Smearing bounds for a quantum plasma of two species

Point charges Z fill space on a rigid background of charge density −3/(4πr_s³), with Coulomb forces, in Hartree units. We bound the ground-state energy per particle, ε, at r_s = 0.1, 0.6, 2 and 20.

Species | Fixed share | Z | Mass | Statistics
A | 0.4 | 2 | 1 | Fermi, four flavours
B | 0.6 | 3 | 5 | Bose

Bounds are rounded outwards (lower ones down, upper ones up), and each species' trial energy is rounded up. Gaps come from the printed numbers.

Following Lieb and Narnhofer, smear each charge over a radius R, with a share Q(y) of it within yR. By Newton's theorem that lowers the repulsion, and with the self-energies Z²α/R added the electrostatic energy is positive. Here α = (1 + ∫₀¹Q²/y² dy)/2. The background costs ZβR²/(2r_s³) more, with β = ∫₀¹y² dQ. The best R = r_s∛(Zα/β) bounds the potential energy by −cZ^(5/3)/r_s, where c = (3/2)∛(α²β).

(a) The density ∝ y²(1 + y²)(1 − y²)² has Q = (693/128)y⁵ − (495/128)y⁷ − (385/128)y⁹ + (315/128)y¹¹, so Q²/y² = (480249/16384)y⁸ − (343035/8192)y¹⁰ − (288585/16384)y¹² + (204435/4096)y¹⁴ − (163625/16384)y¹⁶ − (121275/8192)y¹⁸ + (99225/16384)y²⁰. Then 2α = 1 + 53361/16384 − 31185/8192 − 288585/212992 + 13629/4096 − 9625/16384 − 121275/155648 + 4725/16384 = 5313/3952, and β = 495/128 − 385/128 − 315/128 + 3465/1664 = 25/52. So ∛(α/β) = 1.118 and c ≤ 0.9018.

(b) The density ∝ y²(1 + 4y²) has Q = (7/27)y⁵ + (20/27)y⁷, so Q²/y² = (49/729)y⁸ + (280/729)y¹⁰ + (400/729)y¹². Then 2α = 1 + 49/6561 + 280/8019 + 400/9477 = 1017590/938223, and β = 5/27 + 140/243 = 185/243. So ∛(α/β) = 0.8931 and c ≤ 0.9109.

(c) The density ∝ (1 − y⁴)/y² has Q = (5/4)y − (1/4)y⁵, so Q²/y² = 25/16 − (5/8)y⁴ + (1/16)y⁸. Then 2α = 1 + 25/16 − 1/8 + 1/144 = 22/9, and β = 5/12 − 5/28 = 5/21. So ∛(α/β) = 1.725 and c ≤ 1.0628.

The uniform ball has α = β = 3/5 and c = 9/10, the best of these. Here ⟨Z^(5/3)⟩ = 0.4 × 3.1748 + 0.6 × 6.2403 = 5.0141, which one radius for all would raise to ∛(⟨Z²⟩²⟨Z⟩) = ∛(7² × 2.6) = 5.0318. Ideal Fermi seas bound the kinetic energy by (0.4 × 0.19985)/r_s² = 0.079940/r_s². From above, fermions take the best of a Fermi sea, a polarized one and a polarized determinant of Gaussians on a bcc lattice while bosons take a Bogoliubov state or a bcc crystal of Gaussians. The species are either mixed but independent, or apart in neutral domains, and the table has each one's energy per particle.

r_s | 0.1 | 0.6 | 2 | 20
ε ≥, uniform balls of one radius | −37.30 | −7.326 | −2.245 | −0.2263
ε ≥, (a) | −37.23 | −7.315 | −2.241 | −0.2259
ε ≥, (b) | −37.68 | −7.391 | −2.264 | −0.2282
ε ≥, (c) | −45.30 | −8.660 | −2.645 | −0.2663
ε ≥, uniform balls with R ∝ ∛Z | −37.14 | −7.300 | −2.237 | −0.2255
A mixed | 12.20 (sea) | −0.743 (sea) | −0.546 (crystal) | −0.0828 (crystal)
B mixed | −19.54 (crystal) | −6.162 (crystal) | −2.130 (crystal) | −0.2364 (crystal)
ε ≤, mixed | −6.84 | −3.994 | −1.496 | −0.1749
A apart | 32.31 (sea) | −0.706 (sea) | −0.678 (crystal) | −0.1184 (crystal)
B apart | −21.10 (Bogoliubov) | −6.815 (crystal) | −2.384 (crystal) | −0.2665 (crystal)
ε ≤, apart | 0.27 | −4.371 | −1.701 | −0.2072
best gap/(0.9⟨Z^(5/3)⟩/r_s) | 67% | 39% | 24% | 8.1%